When does the well e^(−r) + 30e^(−5r) first bind in the s wave? Pointwise and averaged bounds

Take H = −∇² − g v(r) (ħ = 1, mass ½) in the continuum in three dimensions, with v(r) = e^(−r) + 30e^(−5r). Bound states with ℓ = 0 appear at g = g₁, g₂, …. Write the radial function at zero energy as f/r, and bound g₁ by iterating from f₀ = 1 − e^(−2r). Compare the start 1 − e^(−3r), and the case of v multiplied by e^(−r).

Bounds are rounded outwards (lower ones down, upper ones up), and Temple's parameter ρ is rounded down. Errors and gaps come from the printed numbers.

Let h = Gf be the bounded solution of −h″ = v f with h(0) = 0. G has a positive kernel and eigenvalues 1/gⱼ, so g₁ lies between the extremes of f/Gf for any positive f (Collatz–Wielandt). Put fₙ₊₁ = Gfₙ.

v f₀ = e^(−r) − e^(−3r) + 30e^(−5r) − 30e^(−7r)
f₁ = 3256/2205 − e^(−r) + e^(−3r)/9 − 6e^(−5r)/5 + 30e^(−7r)/49
f₀/f₁ has its minimum 1/(3256/2205) = 2205/3256 ≈ 0.67721 at r = ∞, and has its maximum, from the slopes, 2/(50/21) = 21/25 = 0.84 at r = 0.
v f₁ = 3256e^(−r)/2205 − e^(−2r) + e^(−4r)/9 + 6512e^(−5r)/147 − 156e^(−6r)/5 + 580e^(−8r)/147 − 36e^(−10r) + 900e^(−12r)/49
f₂ = 4133/2100 − 3256e^(−r)/2205 + e^(−2r)/4 − e^(−4r)/144 − 6512e^(−5r)/3675 + 13e^(−6r)/15 − 145e^(−8r)/2352 + 9e^(−10r)/25 − 25e^(−12r)/196
f₁/f₂ has its minimum (3256/2205)/(4133/2100) = 65120/86793 ≈ 0.75029 at r = ∞, and has its maximum, from the slopes, (50/21)/(1297/420) = 1000/1297 ≈ 0.77101 at r = 0. Then f₃ and f₄ are found in the same way, but not written out.

G is symmetric, so aᵢ₊ⱼ = ∫₀^∞ v fᵢ fⱼ dr depends only on i + j, and each aₖ/aₖ₊₁ is a Rayleigh quotient above g₁.
a₀ = 1 − 2/3 + 31/5 − 60/7 + 10/3 = 136/105 ≈ 1.295238
a₁ = 156731/92610 ≈ 1.692377, a₀/a₁ = 119952/156731 ≈ 0.7653368
a₂ ≈ 2.2136534, a₁/a₂ ≈ 0.7645174
a₃ ≈ 2.8960392, a₂/a₃ ≈ 0.7643727
a₄ ≈ 3.7889426, a₃/a₄ ≈ 0.7643397

Temple's inequality needs a number ρ ≤ g₂. Here Tr G = ∫ r v dr = 11/5 = 2.2, so g₁ ≤ a₁/a₂ ≤ 0.7646 gives g₂ ≥ 1/(11/5 − 1/0.7646) ≥ 1.12. With ρ = 1.12, g₁ ≥ (ρaₖ₊₁ − aₖ)/(ρaₖ₊₂ − aₖ₊₁) if the numerator is positive, and k = 0 gives about 0.600224/0.786915. The row for fₙ gives the extremes of fₙ₋₁/fₙ, and then Temple's lower and Rayleigh's upper bound from the unrounded moments up to a₂ₙ, each pair with its relative gap.

iterate | least ratio | greatest | gap/g₁ | Temple | Rayleigh | gap/g₁
f₁ | 0.677 | 0.840 | 21% | 0.7627 | 0.76452 | 0.24%
f₂ | 0.750 | 0.7711 | 2.8% | 0.764268 | 0.764340 | 0.0094%
f₃ | 0.7613 | 0.7663 | 0.65% | 0.7643237 | 0.76432876 | 0.00066%
f₄ | 0.76356 | 0.76492 | 0.18% | 0.76432751 | 0.764327916 | 0.000053%

A validated node count gives 0.7643278431 < g₁ < 0.7643278432, and g₂ ≈ 2.698. Measured from the middle of that interval, the last step divided the least ratio's error by 3.9 and Rayleigh's by 13. Knowing g₂ ≥ 2.69 would raise Temple's bound at f₂ to 0.7643265, and cut its error from 0.0078% to 0.00018%.

Starting instead from f₀ = 1 − e^(−3r):
v f₀ = e^(−r) − e^(−4r) + 30e^(−5r) − 30e^(−8r)
f₁ = 267/160 − e^(−r) + e^(−4r)/16 − 6e^(−5r)/5 + 15e^(−8r)/32
f₀/f₁ has its minimum 1/(267/160) = 160/267 ≈ 0.59925 at r = ∞, and has its maximum, from the slopes, 3/3 = 1 at r = 0. Indeed f₀ − (160/267)f₁ = z(1 − z)(160 + 160z − 107z² − 117z³ + 75z⁴ + 75z⁵ + 75z⁶)/267 ≥ 0, with z = e^(−r).
v f₁ = 267e^(−r)/160 − e^(−2r) + 401e^(−5r)/8 − 156e^(−6r)/5 + 75e^(−9r)/32 − 36e^(−10r) + 225e^(−13r)/16
f₂ = 1053701/456300 − 267e^(−r)/160 + e^(−2r)/4 − 401e^(−5r)/200 + 13e^(−6r)/15 − 25e^(−9r)/864 + 9e^(−10r)/25 − 225e^(−13r)/2704
f₁/f₂ has its minimum (267/160)/(1053701/456300) = 6091605/8429608 ≈ 0.72264 at r = ∞, and has its maximum, from the slopes, 3/(1457/390) = 1170/1457 ≈ 0.80302 at r = 0.
a₀ = 1 − 1/2 + 6 + 1/7 − 15/2 + 30/11 = 144/77 ≈ 1.870130
a₁ = 24109/9984 ≈ 2.414764, a₀/a₁ = 1437696/1856393 ≈ 0.7744567
a₂ = 48206731/15315300 ≈ 3.147619, a₁/a₂ ≈ 0.7671715
So a₁/a₂ gives g₁ ≤ 0.7672, an error of 0.38% instead of 0.025%, and f₁/f₂ lies between 0.722 and 0.804, a gap of 11% instead of 2.8%.

For v multiplied by e^(−r), from f₀ = 1 − e^(−2r):
v f₀ = e^(−2r) − e^(−4r) + 30e^(−6r) − 30e^(−8r)
f₁ = 53/96 − e^(−2r)/4 + e^(−4r)/16 − 5e^(−6r)/6 + 15e^(−8r)/32
f₀/f₁ has an interior minimum just above 1.27 at r ≈ 0.12, and has its maximum 1/(53/96) = 96/53 ≈ 1.8113 at r = ∞.
v f₁ = 53e^(−2r)/96 − e^(−4r)/4 + 133e^(−6r)/8 − 25e^(−8r)/3 + 75e^(−10r)/32 − 25e^(−12r) + 225e^(−14r)/16
f₂ = 1325/3528 − 53e^(−2r)/384 + e^(−4r)/64 − 133e^(−6r)/288 + 25e^(−8r)/192 − 3e^(−10r)/128 + 25e^(−12r)/144 − 225e^(−14r)/3136
f₁/f₂ has its minimum, from the slopes, (3/2)/(123/112) = 56/41 ≈ 1.3659 at r = 0, and has its maximum (53/96)/(1325/3528) = 147/100 = 1.47 at r = ∞. Indeed f₁ − (56/41)f₂ = (1 − z²)³(3233 + 4617z² + 7554z⁴ − 4700z⁶ − 8100z⁸)/82656 ≥ 0, with z = e^(−r).
a₀ = 1/2 − 1/2 + 31/6 − 15/2 + 3 = 2/3 ≈ 0.6666667
a₁ = 53/192 − 77/384 + 45/16 − 599/192 + 205/192 − 875/384 + 625/224 − 225/256 = 2519/5376 ≈ 0.4685640, a₀/a₁ = 3584/2519 ≈ 1.422787
a₂ = 442291/1330560 ≈ 0.3324097, a₁/a₂ = 1246905/884582 ≈ 1.409598
a₃ ≈ 0.2362392, a₂/a₃ ≈ 1.407089
a₄ ≈ 0.1679523, a₃/a₄ ≈ 1.406585
Tr G = 13/12 ≈ 1.0833 and g₁ ≤ a₁/a₂ ≤ 1.41 allow ρ = 2.67. Temple's quotient at f₂ is about 0.2983489/0.2121936, so the moments give 1.40602 ≤ g₁ ≤ 1.40659, while f₁/f₂ lies between 1.365 and 1.470. These gaps are 0.041% and 7.5% of the node count's g₁ ≈ 1.4065.